Exactly solvable pieces for the spin-1/2 Heisenberg model on a bond-depleted simple cubic lattice, J = (1, −1/2, 1/3)

Spins 1/2 sit on an infinite simple cubic lattice with 2/7 of its bonds removed. Its 3D cell has seven sites (A, B1 to B6), and B3(−1,−1,−1) is B3 shifted by (−1,−1,−1) cells. Each cell's 15 bonds form three symmetry classes:
class 1, J₁ = 1: B1–B2, B1–B3(−1,−1,−1), B2–B3(0,−1,−1), B4–B5, B4–B6(−1,0,0), B5–B6 (making chains)
class 2, J₂ = −1/2: A–B1, A–B2(0,0,1), A–B3, A–B4(0,−1,0), A–B5, A–B6(0,0,1) (making six-arm stars)
class 3, J₃ = 1/3: B1–B6(−1,−1,0), B2–B5, B3–B4 (making dimers)
H = Σ J Sᵢ·Sⱼ counts each bond once, with ħ = 1. Bound the ground-state energy per site, e.

Decimal bounds are rounded outwards (lower ones down, upper ones up). Gaps and percentages come from the printed numbers.

Let cₖ be the mean of ⟨S·S⟩ over class k. The classes have 6/7, 6/7 and 3/7 bonds per site, so e = (6/7)c₁ − (3/7)c₂ + (1/7)c₃. An operator inequality on a small piece, averaged over its symmetry copies, constrains c₁, c₂ and c₃ in any state. Minimizing e under such constraints gives a lower bound. A piece's sites are numbered as listed, and a sum of spins shares its letter with its quantum number.

Single bonds allow −3/4 ≤ c₁, c₂, c₃ ≤ 1/4, so e ≥ −6/7, with the optimum c = (−3/4, 1/4, −3/4).

Stars.
(a) On the two-arm star {B1, B2, B3(−1,−1,−1)}, K = S₂+S₃ and T = S₁+K give S₁·K = (1/2)T(T+1) − (1/2)K(K+1) − 3/8, with minimum −1 at (K, T) = (1, 1/2) (next 0 at (0, 1/2), then 1/2 at (1, 3/2)). Its two bonds of class 1 give 2c₁ ≥ −1, which the last optimum's −3/2 violates.
(b) On the three-arm star {B1, B2, B6(−1,−1,0), B3(−1,−1,−1)}, K = S₂+S₃+S₄ and T = S₁+K give S₁·K = (1/2)T(T+1) − (1/2)K(K+1) − 3/8, with minimum −5/4 at (K, T) = (3/2, 1) (next −3/4 at (1/2, 0), then 1/4 at (1/2, 1)). Its bonds 1–2, 1–4 (class 1) and 1–3 (class 3) give 2c₁ + c₃ ≥ −5/4, which the last optimum's −9/4 violates.
By c₂ ≤ 1/4, (a) and (b), e = (3/7)(−c₂) + (2/7)(2c₁) + (1/7)(2c₁ + c₃) ≥ −3/28 − 2/7 − 5/28 = −4/7, now at c = (−1/2, 1/4, −1/4).

Complete multipartite pieces gain nothing, as c = (−1/2, 1/4, −1/4) still satisfies the one inequality kept for these pieces: c₁ + 2c₂ + c₃ ≥ −2, from equal weights on the square {A, B2, B1, B5} (opposite corners first).

Trial states give upper bounds.
Put B2, B4 and B6 down and A, B1, B3 and B5 up, reversing with each step along the first, second or third axis. Then 6 of 6, 0 of 6 and 3 of 3 bonds are antiparallel, so c = (−1/4, 1/4, −1/4) and e ≤ −5/14 < −0.3571.
On each antiparallel bond of class 1, with i up and j down, now apply exp(−2iθ SˣᵢSʸⱼ), and write s = sin θ, u = cos θ. These gates commute, and a partner of spin S shortens a site's mean spin by u^(2S). Summing 2S over a site's partners gives m = 0 (A) and 2 (B1, B2, B3, B4, B5, B6). With g = uᵐ⁻¹, a gated bond's ⟨S·S⟩ is multiplied by gᵢgⱼ + s(gᵢ + gⱼ), and any other's by u^(2S) for each partner that its ends don't share:
  c₁ = −(1/4)u² − (1/2)su
  c₂ = (1/4)u²
  c₃ = −(1/4)u⁴
At s = 0.41, c ≈ (−0.39495, 0.20797, −0.17301) and e ≤ −0.4523.
Or isolate the bonds {B1, B2}, {B1(0,0,1), B3(−1,−1,0)}, {B4, B6(−1,0,0)}, {B5, B6}, {B2(0,0,1), B3(0,−1,0)} and {B4(0,0,1), B5(0,0,1)}, repeated by (1,1,0), (1,0,1) and (0,1,1), and leave the other two spins unpolarized. Rotation-averaged ground states make all other bonds vanish. So e ≤ (−6 × 3/4)/14 = −9/28 < −0.3214.

Each row keeps the pieces above it, except in the last column. Gaps run from the exact fractions above to the −0.4523 of the gated state, relative to its magnitude.
pieces added | inequalities kept for these pieces (the strongest for each left side) | e ≥ | gap | e ≥ from these and single bonds
single bonds | 6 | −0.8572 | 90% | −0.8572
stars | 9 | −0.5715 | 26% | −0.5715
complete multipartite pieces | 1 | −0.5715 | 26% | −0.8572
Of the inequalities kept in all rows together, seven aren't printed above, as no bound in the table needs them.

So −0.5715 ≤ e ≤ −0.4523. The gated state leaves slack 0.0420 in c₂ ≤ 1/4, 0.2101 in (a) and 0.2871 in (b). Multiplied by 3/7, 2/7 and 1/7, that is 15%, 50% and 34% of the gap of 0.1192 (99% in all, owing to rounding). With e ≤ −0.4523, single bonds and the lettered inequalities force −0.500 ≤ c₁ ≤ −0.291; c₂ ≥ −0.028; c₃ ≥ −0.667. Separable pairs have c₁ ≥ −1/4, so there are entangled bonds in class 1.

Varying J₃ alone needs no new inequality. The bound is then a broken line:
J₃ | optimal c | e ≥
0 to 1 | (−1/2, 1/4, −1/4) | −15/28 − (3/28)J₃
1 to 2 | (−1/4, 1/4, −3/4) | −9/28 − (9/28)J₃